Building the Kantorovich potential of five electrons on 10 sites of a face-centred cubic lattice

A finite lattice model has five electrons, at most one per site. With coordinates in units of 1/√2, the sites are A (1,1,0), B (3,1,0), C (1,0,1), D (0,1,1), E (2,1,1), F (1,2,1), G (3,1,2), H (0,2,2), J (2,2,2), K (3,2,3). The softened Coulomb pair energy 120/√(r² + 1) is rounded to w = 85, 69, 60, 54, 49, 45, 42 at squared distances r² = 1, 2, 3, 4, 5, 6, 7. The mean occupations are ρ = A 0.4, B 0.6, C 0.4, D 0.2, E 0.8, F 0.4, G 0.8, H 0.2, J 0.6, K 0.6. A plan is a mixture of configurations (lists of occupied sites) with these means, and V is the least mean repulsion of any plan. No quantum state with these occupations has less.

The pair energies are
   B  C  D  E  F  G  H  J  K
A 69 85 85 85 85 54 60 60 42
B    60 49 85 60 69 42 60 49
C       85 85 69 60 60 60 45
D          69 85 49 85 60 42
E             85 85 60 85 60
F                60 85 85 54
G                   49 85 85
H                      69 49
J                         85

Given any potential u on the sites, call a configuration's repulsion minus its sum of u its net energy. If c is the lowest of the 252 net energies, averaging gives V ≥ c + Σ u_i ρ_i. Start from the Hartree potential Σ_{j≠i} w_ij ρ_j, rounded: u = A 311, B 282, C 306, D 304, E 334, F 331, G 301, H 282, J 331, K 271. The lowest are BCDJK, BCFHK, with c = 595 − 282 − 306 − 304 − 331 − 271 = −899, so V ≥ −899 + 1534.8 = 635.8.

If every lowest configuration has at most k electrons in a set S, but ρ(S) > k, raising u on S by δ gains δ(ρ(S) − k), until a fuller configuration ties. Each step scans many sets for an S with a large gain. It lists the configurations that are lowest, then one that ties with them soonest and its present net energy.
1. S = EGJK has ρ = 2.8 but gets at most 2 from BCDJK, BCFHK. ADEJK has 3 there, at 673 − 311 − 304 − 334 − 331 − 271 = −878, so δ = 21. Now u = (311, 282, 306, 304, 355, 331, 322, 282, 352, 292), c = −941, V ≥ 652.6.
2. S = CEG has ρ = 2 but gets 1 from ADEJK, BCDJK, BDEJK. AEGHK has 2 there, at 629 − 311 − 355 − 322 − 282 − 292 = −933, so δ = 8. Now u = (311, 282, 314, 304, 363, 331, 330, 282, 352, 292), c = −949, V ≥ 660.6.
3. S = ABEFGJK has ρ = 4.2 but gets at most 4 from ADEJK, AEGHK, BCDJK, BDEJK, CDEJK. AEFGK has 5 there, at 695 − 311 − 363 − 331 − 330 − 292 = −932, so δ = 17. Now u = (328, 299, 314, 304, 380, 348, 347, 282, 369, 309), c = −1017, V ≥ 664.
4. S = BCEG has ρ = 2.6 but gets at most 2 from ADEJK, AEFGK, AEGHK, BDEJK. CEFGK has 3 there, at 688 − 314 − 380 − 348 − 347 − 309 = −1010, so δ = 7. Now u = (328, 306, 321, 304, 387, 348, 354, 282, 369, 309), c = −1031, V ≥ 668.2.
5. S = ABCE has ρ = 2.2 but gets 2 from AEFGK, AEGHK, BDEJK, CEFGK. ACEJK has 3 there, at 692 − 328 − 321 − 387 − 369 − 309 = −1022, so δ = 9. Now u = (337, 315, 330, 304, 396, 348, 354, 282, 369, 309), c = −1049, V ≥ 670.
6. S = BEG has ρ = 2.2 but gets at most 2 from ACEJK, AEFGK, AEGHK, BDEJK, CEFGK. BDEGJ has 3 there, at 696 − 315 − 304 − 396 − 354 − 369 = −1042, so δ = 7. Now u = (337, 322, 330, 304, 403, 348, 361, 282, 369, 309), c = −1063, V ≥ 671.4.
7. S = ABCE has ρ = 2.2 but gets 2 from AEFGK, AEGHK, BDEGJ, BDEJK, CEFGK. ABEJK has 3 there, at 680 − 337 − 322 − 403 − 369 − 309 = −1060, so δ = 3. Now u = (340, 325, 333, 304, 406, 348, 361, 282, 369, 309), c = −1069, V ≥ 672.
8. S = CHJ has ρ = 1.2 but gets at most 1 from ABEJK, AEFGK, AEGHK, BCEFK, BDEGJ, BDEJK, CEFGK. BCEJK has 2 there, at 674 − 325 − 333 − 406 − 369 − 309 = −1068, so δ = 1. Now u = (340, 325, 334, 304, 406, 348, 361, 283, 370, 309), c = −1070, V ≥ 672.2.

The lowest configurations can now be mixed into ρ, and such a plan attains the bound:
probability | configuration | repulsion | sum of u
0.2 | ABEJK | 69 + 85 + 60 + 42 + 85 + 60 + 49 + 85 + 60 + 85 = 680 | 1750
0.2 | AEGHK | 85 + 54 + 60 + 42 + 85 + 60 + 60 + 49 + 85 + 49 = 629 | 1699
0.2 | BCFGJ | 60 + 60 + 69 + 60 + 69 + 60 + 60 + 60 + 85 + 85 = 668 | 1738
0.2 | BDEGJ | 49 + 85 + 69 + 60 + 69 + 49 + 60 + 85 + 85 + 85 = 696 | 1766
0.2 | CEFGK | 85 + 69 + 60 + 45 + 85 + 85 + 60 + 60 + 54 + 85 = 688 | 1758
Hence V = 0.2·680 + 0.2·629 + 0.2·668 + 0.2·696 + 0.2·688 = 672.2, which is 94.92 below the mean field, Σ_{i<j} w_ij ρ_i ρ_j = 767.12. Relative to that 94.92, the gap was 38% initially, 12% after step 2, 4.2% after step 4, 0.84% after step 6 and 0.21% after step 7.

An error in the potential leaves the bound valid, at this price:
change | a lowest configuration | change in c | change in Σ u_i ρ_i | loss
u_E + 5 | ABEJK | −5 | 4 | 1
u_E − 5 | BCFGJ | 0 | −4 | 4
u_B + 5 | ABEJK | −5 | 3 | 2
u_B − 5 | AEGHK | 0 | −3 | 3
u_K + 5 | ABEJK | −5 | 3 | 2
u_K − 5 | BCFGJ | 0 | −3 | 3
u_C + 5 | BCEFK | −5 | 2 | 3
u_C − 5 | ABEJK | 0 | −2 | 2